Is there a gap in a chain of 4 species with biased exchange?

Each site of an infinite chain has the states |0⟩, |1⟩, |2⟩, |3⟩, and H = Σhᵢ, where hᵢ acts on 2 consecutive sites as P₁ + P₂ + P₃ + P₄ + P₅ + P₆, with orthogonal projectors on
P₁: |01⟩ − 2|10⟩
P₂: 2|02⟩ − 3|20⟩
P₃: |03⟩ − 3|30⟩
P₄: |12⟩ − 3|21⟩
P₅: |13⟩ − 2|31⟩
P₆: |23⟩ − 2|32⟩
Bound Δ, the infimum of the positive spectrum over all finite defects and domain walls between zero-energy states.

All bounds are rounded outwards (lower ones down, upper ones up). The factor after “at least” comes from the printed bounds, and is rounded down.

The moves conserve the counts N(1), N(2) and N(3). Up to period 3, the repeating patterns on which no term acts are 0, 1, 2 and 3.

Upper bounds. H maps a finite defect in such patterns only to other shapes and positions of it, and any positive level among these is at least Δ (z is the Bloch phase per step, tried at ±1). A search of hundreds of defects for low levels gave these examples:
- …000 3 000… only hops, in steps of 1. On it 10H = 10 − 3z − 3z⁻¹. At z = 1 this is 2/5.
- …000 1 000… only hops, in steps of 1. On it 5H = 5 − 2z − 2z⁻¹. At z = 1 this is 1/5.
- …000 2 000… only hops, in steps of 1. On it 13H = 13 − 6z − 6z⁻¹. At z = 1 this is 1/13.

On 3 sites, h₁+h₂ splits the strings on which it acts into connected classes. Those with the lowest nonzero levels are:
001 010 100 (and 5 more with this spectrum): [[1,−2,0], [−2,5,−2], [0,−2,4]]/5, eigenvalues 0, 3/5, 7/5
002 020 200 (and 1 more with this spectrum): [[4,−6,0], [−6,13,−6], [0,−6,9]]/13, eigenvalues 0, 7/13, 19/13
012 021 102 120 201 210: [[39,−39,−52,0,0,0], [−39,157,0,0,−60,0], [−52,0,144,−60,0,0], [0,0,−60,103,0,−39], [0,−60,0,0,116,−52], [0,0,0,−39,−52,221]]/130, characteristic polynomial x(x − 2)(650x² − 1300x + 497)², eigenvalues 0, 0.515 (×2), 1.49 (×2), 2
023 032 203 230 302 320: [[66,−52,−60,0,0,0], [−52,117,0,0,−39,0], [−60,0,103,−39,0,0], [0,0,−39,143,0,−52], [0,−39,0,0,157,−60], [0,0,0,−52,−60,194]]/130, characteristic polynomial x(x − 2)(325x² − 650x + 289)², eigenvalues 0, (65 − 6√13)/65 (×2), (65 + 6√13)/65 (×2), 2
123 132 213 231 312 321: [[3,−4,−3,0,0,0], [−4,10,0,0,−4,0], [−3,0,11,−4,0,0], [0,0,−4,10,0,−4], [0,−4,0,0,9,−3], [0,0,0,−4,−3,17]]/10, eigenvalues 0, 3/5 (×2), 7/5 (×2), 2

Lower bounds. Let εₘ be the least nonzero level of m consecutive terms with open ends. Terms more than 1 apart commute, so their products are ≥ 0, and ‖h‖ ≤ 1. Squaring the block and adding its translates, as Knabe did, then gives Δ ≥ (mεₘ − 1)/(m − 1). Gosset and Mozgunov's weights j(m + 1 − j) on the terms give (35/32)(ε₅ − 1/7) at m = 5. A semidefinite program also finds a γ for which H² − γH splits into positive m-term pieces and positive distant products, so Δ ≥ γ.
m | largest matrix | εₘ ≥ | in the class of | Knabe | Gosset–Mozgunov | unknowns in the program | γ | seconds
2 | 6 | 0.5148 | 012 | 0.0296 | 0.0296 | 6 | 0.0769230 | 0.07
3 | 24 | 0.3271 | 0012 | none | 0.0376 | – | not run | 0.04
4 | 60 | 0.2382 | 00012 | none | 0.0454 | – | not run | 0.07
5 | 180 | 0.1896 | 000012 | none | 0.0511 | – | not run | 0.4

A short certificate, checked exactly, is M = {h₁,h₂} + ΣᵢΣ_P aᵢ(P) Pᵢ ≥ 0, where h = ΣP:
projector | a₁, a₂ | 1 − Σa
P₁ | 2/3, 10/39 | 1/13
P₂ | 6/13, 6/13 | 1/13
P₃, P₆ | 1/2, 11/26 | 1/13
P₄ | 1/3, 23/39 | 1/13
P₅ | 2/5, 34/65 | 1/13
The anticommutators have total weight 1 at distance 1, as in H², and farther terms commute and have products ≥ 0. So the translates of M add up to at most H² − (1/13)H, and Δ ≥ 1/13. On the tightest classes of connected states on which a term acts, M is
001 010 100 (and 1 more with this spectrum): [[50,−178,156], [−178,642,−572], [156,−572,520]]/975, characteristic polynomial x(24375x² − 30300x + 224), eigenvalues 0, 0.00744, 1.24
002 020 200 (and 1 more with this spectrum): [[24,−60,36], [−60,150,−90], [36,−90,54]]/169, eigenvalues 0 (×2), 228/169
012 021 102 120 201 210: eigenvalues 0, 0.00436, 0.0248, 1.45, 1.53, …
023 032 203 230 302 320: eigenvalues 0, 0.0752, 0.0849, 1.04, 1.06, …
112 121 211 (and 1 more with this spectrum): [[230,−807,351], [−807,2902,−1443], [351,−1443,1170]]/3900, eigenvalues 0, 0.0963, 1.01
113 131 311 (and 1 more with this spectrum): [[34,−94,52], [−94,266,−156], [52,−156,104]]/325, characteristic polynomial x(8125x² − 10100x + 336), eigenvalues 0, 0.0342, 1.21
123 132 213 231 312 321: [[308,−564,−429,234,312,0], [−564,1440,234,0,−1014,234], [−429,234,1491,−1266,0,312], [234,0,−1266,1635,234,−1716], [312,−1014,0,234,1051,−1281], [0,234,312,−1716,−1281,4623]]/1950, eigenvalues 0, 0.00897, 0.0185, 1.14, 1.18, …
223 232 322 (and 1 more with this spectrum): [[55,−162,104], [−162,493,−338], [104,−338,260]]/650, characteristic polynomial x(32500x² − 40400x + 1407), eigenvalues 0, 0.0359, 1.21

The certificate meets the last defect's level, so Δ = 1/13 exactly. The level ε₅ exceeds Δ by a factor of at least 2.4.